A lower bound worked in full for HNCHOH with C–N at 1.8 Å, (4e, 4o)

The model geometry is planar Cs, with these bond lengths in Å: C–N 1.25; C–O 1.33; N–H1 1.01; C–H2 1.10; O–H3 0.97. Angles: O–C–N 121°, H2–C–N 128°, H1–N–C 116°, H3–O–C 108°. Dihedrals: O–C–N–H1 180°, H3–O–C–N 0°. From there C–N is set to 1.8 Å, the pieces moving rigidly. H is the Coulomb Hamiltonian of 4 electrons in the 4 natural orbitals of a ¹A′ CASSCF/cc-pVDZ solution, with 10 inner orbitals (9 a′, 1 a″) kept full.

Orbitals (Cs labels; main atomic weights):
1 (a′): σ(C–N); N 2p 51%, C 2p 32%
2 (a″): π(C–N); N 2p 63%, C 2p 34%
3 (a″): π*(C–N); C 2p 56%, N 2p 37%
4 (a′): σ*(C–N); N 2p 43%, C 2p 28%

With E_pq = Σ_σ a†_pσ a_qσ, and leaving out the constant energy of the nuclei and inner orbitals, H = Σ h_pq E_pq + ½ Σ (pq|rs)(E_pq E_rs − δ_qr E_ps). The integrals below, rounded to whole millihartrees (mEh), define this finite model, whose lower bounds say nothing about the continuum. Those not related to them by permutation symmetry are zero.
h₁₁ = −1953, h₂₂ = −1646, h₃₃ = −1468, h₄₄ = −1577, h₁₄ = 105, h₂₃ = −182
(11|11) = 559, (22|22) = 455, (33|33) = 466, (44|44) = 607, (11|22) = 451, (11|33) = 448, (11|44) = 567, (22|33) = 439, (22|44) = 474, (33|44) = 480
(12|12) = 30, (13|13) = 21, (14|14) = 180, (23|23) = 170, (24|24) = 26, (34|34) = 35
(11|14) = −13, (11|23) = 35, (12|13) = −7, (12|24) = −1, (12|34) = −29, (13|24) = −21, (13|34) = 11, (14|22) = −52, (14|23) = −142, (14|33) = 5, (14|44) = −30, (22|23) = 81, (23|33) = 13, (23|44) = 47, (24|34) = −2

Enclose its lowest singlet energy E by a trial state and a certificate short enough to check.

Energy bounds are rounded outwards (lower ones down, upper ones up), and floors on eigenvalues and the certificate's constant are rounded down. Gaps come from the printed energies.

The determinant Φ with occupations |2200⟩ has E₀ = 2h₁₁ + 2h₂₂ + (11|11) + (22|22) + 4(11|22) − 2(12|12) = −4440. These orthogonal functions have its spin:
E₃₂E₄₁Φ, with squared norm 4 and coupling to Φ −2(13|24) + 4(14|23) = −526
E₃₂²Φ/2, with coupling to Φ (23|23) = 170, lies −2h₂₂ + 2h₃₃ − (22|22) + (33|33) − 4(11|22) + 4(11|33) + 2(12|12) − 2(13|13) = 373 above it
E₄₁²Φ/2, with coupling to Φ (14|14) = 180
E₃₁²E₄₂²Φ/4, with coupling to Φ 0
On Φ and these, H − E₀ has the lower triangle [0; −526, 3796; 170, −510, 373; 180, −510, 0, 900; 0, −526, 180, 170, 1273]. The coefficients 1, 0.08, −0.29, −0.15, 0.09 give E ≤ −4440 − 136.1914/1.1403 ≤ −4559.43. Full CI, which is numerically exact, gives E ≤ −4569.171, so the correlation energy E₀ − E is 129.171 mEh.

On 4 electrons, H is a sum over pairs of K = (h + h′)/3 + v, where h and h′ act on the pair's two electrons and v is their repulsion. A singlet has on average 3 singlet and 3 triplet pairs. Each costs at least K's lowest eigenvalue for its spin (the D condition). The normalized pair 11 has 2×(−1953)/3 + 559 = −743.0, and 12 has (−1953 − 1646)/3 + 451 ± 30. Here are K's blocks, as rounded lower triangles, each with a floor on its eigenvalues that was proved by exact elimination.
Singlet 11, 14, 22, 23, 33, 44: [−743.0; 31.1, −429.7; 30.0, −1.4, −642.3; −9.9, −50.0, 28.8, −429.0; 21.0, 15.6, 170.0, −67.4, −512.7; 180.0, 7.1, 26.0, −2.8, 35.0, −444.3] ≥ −831.9
Singlet 12, 13, 24, 34: [−718.7; −32.7, −671.3; −18.0, −171.0, −574.3; −163.0, 51.0, −15.7, −500.0] ≥ −823.7
Triplet 12, 13, 24, 34: [−778.7; −18.7, −713.3; 16.0, 113.0, −626.3; 121.0, −29.0, −11.7, −570.0] ≥ −839.6
Triplet 14, 23: [−789.7; −8.0, −769.0] ≥ −792.5
So E ≥ −3×831.9 − 3×839.6 = −5014.5, a gap of 345% of the correlation energy.

Holes give the Q condition. The full shell has the Fock elements F₁₁ = −1953 + 559 + 2×451 − 30 + 2×448 − 21 + 2×567 − 180 = 1307, F₂₂ = −1646 + 455 + 2×451 − 30 + 2×439 − 170 + 2×474 − 26 = 1311, F₃₃ = −1468 + 466 + 2×448 − 21 + 2×439 − 170 + 2×480 − 35 = 1506, F₄₄ = −1577 + 607 + 2×567 − 180 + 2×474 − 26 + 2×480 − 35 = 1831, F₁₄ = −42 and F₂₃ = 85, and the energy tr(h + F) = −689. Its 4 holes have −F for h and the same repulsion, and form 3 singlet and 3 triplet pairs.
Singlet 11, 14, 22, 23, 33, 44: [−312.3; 1.4, −299.0; 30.0, −1.4, −419.0; −9.9, −50.0, 74.5, −330.0; 21.0, 15.6, 170.0, −21.7, −538.0; 180.0, −22.6, 26.0, −2.8, 35.0, −613.7] ≥ −704.6
Singlet 12, 13, 24, 34: [−391.7; −0.3, −468.7; −39.0, −171.0, −547.3; −163.0, 30.0, 16.7, −597.3] ≥ −701.2
Triplet 12, 13, 24, 34: [−451.7; 13.7, −510.7; 37.0, 113.0, −599.3; 121.0, −8.0, 20.7, −667.3] ≥ −724.2
Triplet 14, 23: [−659.0; −8.0, −670.0] ≥ −674.3
So E ≥ −689 − 3×704.6 − 3×724.2 = −4975.4, a gap of 314%.

Subtracting squares first does better. Let γ_pq = ⟨E_pq⟩ and Γ_pq,rs = Σ_στ ⟨a†_pσ a†_qτ a_sτ a_rσ⟩ = Γ_qp,sr = Γ_rs,pq in a real state, so that ⟨H⟩ = Σ h_pq γ_pq + ½ Σ (pr|qs) Γ_pq,rs. ‖B‖² is ⟨B†B⟩ summed over any spin components, P†_pq = a†_p↑a†_q↓ + a†_q↑a†_p↓ (one term if p = q), and T†_pq creates a normalized triplet pair.
s₁ = ‖E₂₃ − 0.9E₁₄ + 0.53E₃₂ − 0.34E₄₁‖² = 0.1156γ₁₁ + 0.2809γ₂₂ + γ₃₃ + 0.81γ₄₄ + 0.9256Γ₁₄,₄₁ + 1.2809Γ₂₃,₃₂ + 0.612Γ₁₁,₄₄ − 1.634Γ₁₂,₄₃ − 2.1604Γ₁₃,₄₂ + 1.06Γ₂₂,₃₃
s₂ = ‖T†₁₄‖² = 3 − 1.5γ₁₁ − 1.5γ₄₄ + 0.5Γ₁₄,₁₄ − 0.5Γ₁₄,₄₁
s₃ = ‖P†₂₂ + 0.5P†₂₃ + 0.28P†₃₃‖² = 1.5784 − 1.25γ₂₂ − 0.3284γ₃₃ − 1.28γ₂₃ + 0.5Γ₂₂,₂₂ + 0.25Γ₂₃,₂₃ + 0.25Γ₂₃,₃₂ + 0.0392Γ₃₃,₃₃ + Γ₂₂,₂₃ + 0.28Γ₂₂,₃₃ + 0.28Γ₂₃,₃₃
s₄ = ‖P†₁₂ − 0.27P†₁₃ − 0.22P†₃₄‖² = 2.2426 − 1.0729γ₁₁ − γ₂₂ − 0.1213γ₃₃ − 0.0484γ₄₄ − 0.1188γ₁₄ + 0.54γ₂₃ + Γ₁₂,₁₂ + Γ₁₂,₂₁ + 0.0729Γ₁₃,₁₃ + 0.0729Γ₁₃,₃₁ + 0.0484Γ₃₄,₃₄ + 0.0484Γ₃₄,₄₃ − 0.54Γ₁₂,₁₃ − 0.54Γ₁₂,₃₁ − 0.44Γ₁₂,₃₄ − 0.44Γ₁₂,₄₃ + 0.1188Γ₁₃,₃₄ + 0.1188Γ₁₃,₄₃
s₅ = ‖P†₁₁ + 0.78P†₂₂ + 0.34P†₃₃ + 0.24P†₄₄‖² = 1.7816 − γ₁₁ − 0.6084γ₂₂ − 0.1156γ₃₃ − 0.0576γ₄₄ + 0.5Γ₁₁,₁₁ + 0.3042Γ₂₂,₂₂ + 0.0578Γ₃₃,₃₃ + 0.0288Γ₄₄,₄₄ + 0.78Γ₁₁,₂₂ + 0.34Γ₁₁,₃₃ + 0.24Γ₁₁,₄₄ + 0.2652Γ₂₂,₃₃ + 0.1872Γ₂₂,₄₄ + 0.0816Γ₃₃,₄₄
s₆ = ‖E₁₄ − 0.22E₃₂ + 0.21E₃₃ + 0.18E₄₁‖² = 0.0324γ₁₁ + 0.0484γ₂₂ + 0.0441γ₃₃ + γ₄₄ − 0.0924γ₂₃ + 1.0324Γ₁₄,₄₁ + 0.0484Γ₂₃,₃₂ + 0.0441Γ₃₃,₃₃ + 0.36Γ₁₁,₄₄ − 0.44Γ₁₂,₄₃ − 0.0792Γ₁₃,₄₂ + 0.4956Γ₁₃,₄₃ − 0.0924Γ₂₃,₃₃
s₇ = ‖P†₁₁ + 0.33P†₁₄ + 0.22P†₄₄ − 0.06P†₂₃‖² = 1.2734 − 1.1089γ₁₁ − 0.0036γ₂₂ − 0.0036γ₃₃ − 0.1573γ₄₄ − 0.8052γ₁₄ + 0.5Γ₁₁,₁₁ + 0.1089Γ₁₄,₁₄ + 0.1089Γ₁₄,₄₁ + 0.0036Γ₂₃,₂₃ + 0.0036Γ₂₃,₃₂ + 0.0242Γ₄₄,₄₄ + 0.66Γ₁₁,₁₄ − 0.12Γ₁₁,₂₃ + 0.22Γ₁₁,₄₄ − 0.0396Γ₁₄,₂₃ − 0.0396Γ₁₄,₃₂ + 0.1452Γ₁₄,₄₄ − 0.0264Γ₂₃,₄₄
s₈ = ‖P†₁₃ + 0.27P†₁₂ − 0.01P†₃₄‖² = 2.146 − 1.0729γ₁₁ − 0.0729γ₂₂ − 1.0001γ₃₃ − 0.0001γ₄₄ + 0.02γ₁₄ − 0.54γ₂₃ + 0.0729Γ₁₂,₁₂ + 0.0729Γ₁₂,₂₁ + Γ₁₃,₁₃ + Γ₁₃,₃₁ + 0.0001Γ₃₄,₃₄ + 0.0001Γ₃₄,₄₃ + 0.54Γ₁₂,₁₃ + 0.54Γ₁₂,₃₁ − 0.0054Γ₁₂,₃₄ − 0.0054Γ₁₂,₄₃ − 0.02Γ₁₃,₃₄ − 0.02Γ₁₃,₄₃

In ⟨H⟩ − 105s₁ − 82.5s₂ − 80.9s₃ − 45.5s₄ − 32s₅ − 156s₆ − 104s₇ − 24.9s₈, these coefficients change:
constant: −3×82.5 − 1.5784×80.9 − 2.2426×45.5 − 1.7816×32 − 1.2734×104 − 2.146×24.9 ≥ −720.12
γ₁₁: −1953 − 0.1156×105 + 1.5×82.5 + 1.0729×45.5 + 32 − 0.0324×156 + 1.1089×104 + 1.0729×24.9 ≈ −1623.58
γ₂₂: −1646 − 0.2809×105 + 1.25×80.9 + 45.5 + 0.6084×32 − 0.0484×156 + 0.0036×104 + 0.0729×24.9 ≈ −1514.76
γ₃₃: −1468 − 105 + 0.3284×80.9 + 0.1213×45.5 + 0.1156×32 − 0.0441×156 + 0.0036×104 + 1.0001×24.9 ≈ −1518.82
γ₄₄: −1577 − 0.81×105 + 1.5×82.5 + 0.0484×45.5 + 0.0576×32 − 156 + 0.1573×104 + 0.0001×24.9 ≈ −1673.89
γ₁₄: 210 + 0.1188×45.5 + 0.8052×104 − 0.02×24.9 ≈ 298.65
γ₂₃: −364 + 1.28×80.9 − 0.54×45.5 + 0.0924×156 + 0.54×24.9 ≈ −257.16
Γ₁₁,₁₁: 279.5 − 0.5×32 − 0.5×104 = 211.5
Γ₁₂,₁₂: 451 − 45.5 − 0.0729×24.9 ≈ 403.68
Γ₁₂,₂₁: 30 − 45.5 − 0.0729×24.9 ≈ −17.32
Γ₁₃,₁₃: 448 − 0.0729×45.5 − 24.9 ≈ 419.78
Γ₁₃,₃₁: 21 − 0.0729×45.5 − 24.9 ≈ −7.22
Γ₁₄,₁₄: 567 − 0.5×82.5 − 0.1089×104 ≈ 514.42
Γ₁₄,₄₁: 180 − 0.9256×105 + 0.5×82.5 − 1.0324×156 − 0.1089×104 ≈ −48.32
Γ₂₂,₂₂: 227.5 − 0.5×80.9 − 0.3042×32 ≈ 177.32
Γ₂₃,₂₃: 439 − 0.25×80.9 − 0.0036×104 ≈ 418.4
Γ₂₃,₃₂: 170 − 1.2809×105 − 0.25×80.9 − 0.0484×156 − 0.0036×104 ≈ 7.36
Γ₃₃,₃₃: 233 − 0.0392×80.9 − 0.0578×32 − 0.0441×156 ≈ 221.1
Γ₃₄,₃₄: 480 − 0.0484×45.5 − 0.0001×24.9 ≈ 477.8
Γ₃₄,₄₃: 35 − 0.0484×45.5 − 0.0001×24.9 ≈ 32.8
Γ₄₄,₄₄: 303.5 − 0.0288×32 − 0.0242×104 ≈ 300.06
Γ₁₁,₁₄: −26 − 0.66×104 = −94.64
Γ₁₁,₂₂: 30 − 0.78×32 = 5.04
Γ₁₁,₂₃: −14 + 0.12×104 = −1.52
Γ₁₁,₃₃: 21 − 0.34×32 = 10.12
Γ₁₁,₄₄: 180 − 0.612×105 − 0.24×32 − 0.36×156 − 0.22×104 = 29.02
Γ₁₂,₁₃: 70 + 0.54×45.5 − 0.54×24.9 ≈ 81.12
Γ₁₂,₃₁: −14 + 0.54×45.5 − 0.54×24.9 ≈ −2.88
Γ₁₂,₃₄: −42 + 0.44×45.5 + 0.0054×24.9 ≈ −21.85
Γ₁₂,₄₃: −284 + 1.634×105 + 0.44×45.5 + 0.44×156 + 0.0054×24.9 ≈ −23.64
Γ₁₃,₃₄: 22 − 0.1188×45.5 + 0.02×24.9 ≈ 17.09
Γ₁₃,₄₂: −284 + 2.1604×105 + 0.0792×156 ≈ −44.8
Γ₁₃,₄₃: 10 − 0.1188×45.5 − 0.4956×156 + 0.02×24.9 ≈ −72.22
Γ₁₄,₂₃: −58 + 0.0396×104 ≈ −53.88
Γ₁₄,₃₂: −42 + 0.0396×104 ≈ −37.88
Γ₁₄,₄₄: −60 − 0.1452×104 ≈ −75.1
Γ₂₂,₂₃: 162 − 80.9 = 81.1
Γ₂₂,₃₃: 170 − 1.06×105 − 0.28×80.9 − 0.2652×32 ≈ 27.56
Γ₂₂,₄₄: 26 − 0.1872×32 ≈ 20.01
Γ₂₃,₃₃: 26 − 0.28×80.9 + 0.0924×156 ≈ 17.76
Γ₂₃,₄₄: −4 + 0.0264×104 ≈ −1.25
Γ₃₃,₄₄: 35 − 0.0816×32 ≈ 32.39
Sharing each, unrounded, among its equal moments gives new integrals, and a new K.
Singlet 11, 14, 22, 23, 33, 44: [−659.39; 3.47, −633.05; 5.04, −1.41, −655.21; −1.07, −45.88, −3.27, −585.44; 10.12, 15.56, 27.56, −48.05, −570.35; 29.02, 17.29, 20.01, −0.89, 32.39, −515.81] ≥ −665.70
Singlet 12, 13, 24, 34: [−659.75; −3.74, −634.90; −3.23, −51.40, −562.88; −22.74, 22.21, 2.14, −553.65] ≥ −665.74
Triplet 12, 13, 24, 34: [−625.12; −0.86, −620.47; 1.23, −6.60, −614.88; 0.90, −5.12, 6.14, −619.24] ≥ −625.29
Triplet 14, 23: [−536.42; −8.00, −600.15] ≥ −601.14
So E ≥ −720.12 − 3×665.74 − 3×625.29 = −4593.21, a gap of 19%, and with the short trial state −4593.21 ≤ E ≤ −4559.43.

What each square buys, with the weights optimized afresh each time:
square | E ≥ with those up to it | E ≥ with all but it
s₁ | −4802 | −4873
s₂ | −4729.8 | −4666.9
s₃ | −4694.7 | −4667.0
s₄ | −4666.2 | −4655.5
s₅ | −4643.3 | −4632.2
s₆ | −4622.3 | −4636.7
s₇ | −4607.2 | −4622.3
s₈ | −4591.9 | −4607.2

A semidefinite program over all squares of aa, a†a† and a†a (DQG) certifies −4575.70 (a gap of 5.1%, in 0.02 s). Adding T1 and T2′, the sums of two squares of cubic operators whose three-electron terms cancel, gives −4570.169 (a gap of 0.77%, in 0.05 s).